Spin-polarized electrons in a Landau level at ν = 3/5 with V₁, V₃ and V₅ repulsion: bounds in the thermodynamic limit

Spin-polarized electrons are restricted to a Landau level of the infinite plane, at filling ν = 3/5. Pairs of relative angular momentum m have the energies V₁ = 1, V₃ = 0.4 and V₅ = 0.1, and the others none. The magnetic length is 1. Bound e, the least energy per particle of a translation-invariant state.

Bounds are rounded outwards (lower ones down, upper ones up). Gaps come from the printed numbers.

Uniform Hartree–Fock has e₀ = 2ν Σ V_m = 1.8. Fourier components b_G of the local filling add Σ b_G² U(G)/(2ν), where U = 4 Σ V_m L_m(G²) exp(−G²/2) = (6 − (54/5) G² + (22/5) G⁴ − (14/15) G⁶ + (1/12) G⁸ − (1/300) G¹⁰) exp(−G²/2). These periodic states (the crystals are triangular), averaged over translations, bound e from above. Each shows its first shells with |b_G| > 0.002, with U at the unrounded G, and r collects the other shells and the rounding.
Stripes of wave number 1.35, G ≈ 1.35, 2.70, 4.05: e₀ + (5/6)·[2·0.303²·(−1.554) + 2·0.094²·(−0.882) + 2·0.062²·(−0.283) + r] ≤ 1.548, with r ≈ 0.0004.
Hole crystal, G ≈ 1.70, 2.95, 3.41: e₀ + (5/6)·[6·0.193²·(−1.376) + 6·0.048²·(−0.751) + 6·0.018²·(−0.530) + r] ≤ 1.534, with r ≈ −0.0007.
Two-hole bubbles, G ≈ 1.20, 2.09, 2.41: e₀ + (5/6)·[6·0.177²·(−1.409) + 6·0.012²·(−1.124) + 6·0.042²·(−1.007) + r] ≤ 1.551, with r ≈ −0.023.
Three-hole bubbles, G ≈ 0.98, 1.70, 1.97: e₀ + (5/6)·[6·0.174²·(−0.681) + 6·0.019²·(−1.376) + 6·0.047²·(−1.184) + r] ≤ 1.663, with r ≈ −0.0223.

The pair projector on m has the Fourier transform 4π L_m(q²) exp(−q²/2), with Laguerre's L_m. A positive-definite interaction costs at least its Hartree energy less its self-energy, which for that projector is ν − (−1)^m per particle. Pairs with even m don't occur, so their energies can be changed freely, and the others can be lowered. So use any pair energies w_m with w_m ≤ V_m for odd m and P(x) = Σ w_m L_m(x) ≥ 0 for x = q² ≥ 0. As hole pairs can't be negative, the number of pairs per particle at each odd m is also at least 2(2ν − 1)/ν = 2/3. Then e ≥ 1 − (2/5) Σ_even w_m + (14/15) Σ_odd w_m.
With w₀, …, w₄ = 1.85, 1, 0.715, 0.372, 0.186, Σ w_m L_m(x) = 4.123 − 4.29 x + 2.947 x²/2! − 1.116 x³/3! + 0.186 x⁴/4!. An exact root count shows P ≥ 0, with local minima of 0.00022 at q ≈ 1.55 and 0.00022 at q ≈ 3.10. So e ≥ 1 + (−2/5)·2.751 + (14/15)·1.372 ≥ 1.180.
With w₀, …, w₆ = 1.624, 1, 0.658, 0.4, 0.23, 0.1, 0.05, Σ w_m L_m(x) = 4.062 − 5.236 x + 4.988 x²/2! − 3.32 x³/3! + 1.48 x⁴/4! − 0.4 x⁵/5! + 0.05 x⁶/6!. An exact root count shows P ≥ 0, with local minima of 0.0012 at q ≈ 1.51, 0.017 at q ≈ 2.72 and 0.35 at q ≈ 3.76. So e ≥ 1 + (−2/5)·2.562 + (14/15)·1.5 ≥ 1.375.

The table gives the best such bound, with w_m to six places, as more m are used, so its rows are separate certificates that can beat the more coarsely rounded working above. It also describes the dual optimum (uncertified): the rings where P = 0, which carry all its structure factor, and its pairs per particle in each channel, which would be 6/5 without correlations.
m ≤ | e ≥ | gap | first rings, q | pairs, m = 1, 3, … | time
0 | 1.000 | 201% | – | – | 7 ms
2 | 1.000 | 201% | – | – | 90 ms
4 | 1.180 | 133% | 1.55, 3.10 | 0.85, 0.67 | 0.6 s
6 | 1.376 | 59% | 1.51, 2.73, 3.78 | 0.84, 0.90, 1.74 | 0.3 s
8 | 1.376 | 59% | 1.51, 2.73, 3.78 | 0.84, 0.91, 1.74, 2.31 | 0.3 s
12 | 1.383 | 57% | 1.49, 2.79, 3.48 | 0.88, 0.74, 2.12, 1.65 | 0.4 s
20 | 1.383 | 57% | 1.49, 2.82, 3.33 | 0.89, 0.68, 2.22, 1.54 | 0.7 s
32 | 1.383 | 57% | 1.48, 2.82, 3.33 | 0.89, 0.67, 2.21, 1.55 | 1 s
So 1.383 ≤ e ≤ 1.534, with the lower bound from the row m ≤ 12, whose own certificate isn't printed. Gaps are shares of e₀ − 1.534 = 0.266, and include the trial state's error.

Other fillings, with m ≤ 20:
ν | e ≥ | e ≤ | best state tried
1/6 | 0.000 | 0.026 | electron crystal
1/4 | 0.029 | 0.210 | electron crystal
1/3 | 0.313 | 0.525 | electron crystal
2/5 | 0.575 | 0.801 | electron crystal
1/2 | 0.976 | 1.170 | two-electron bubbles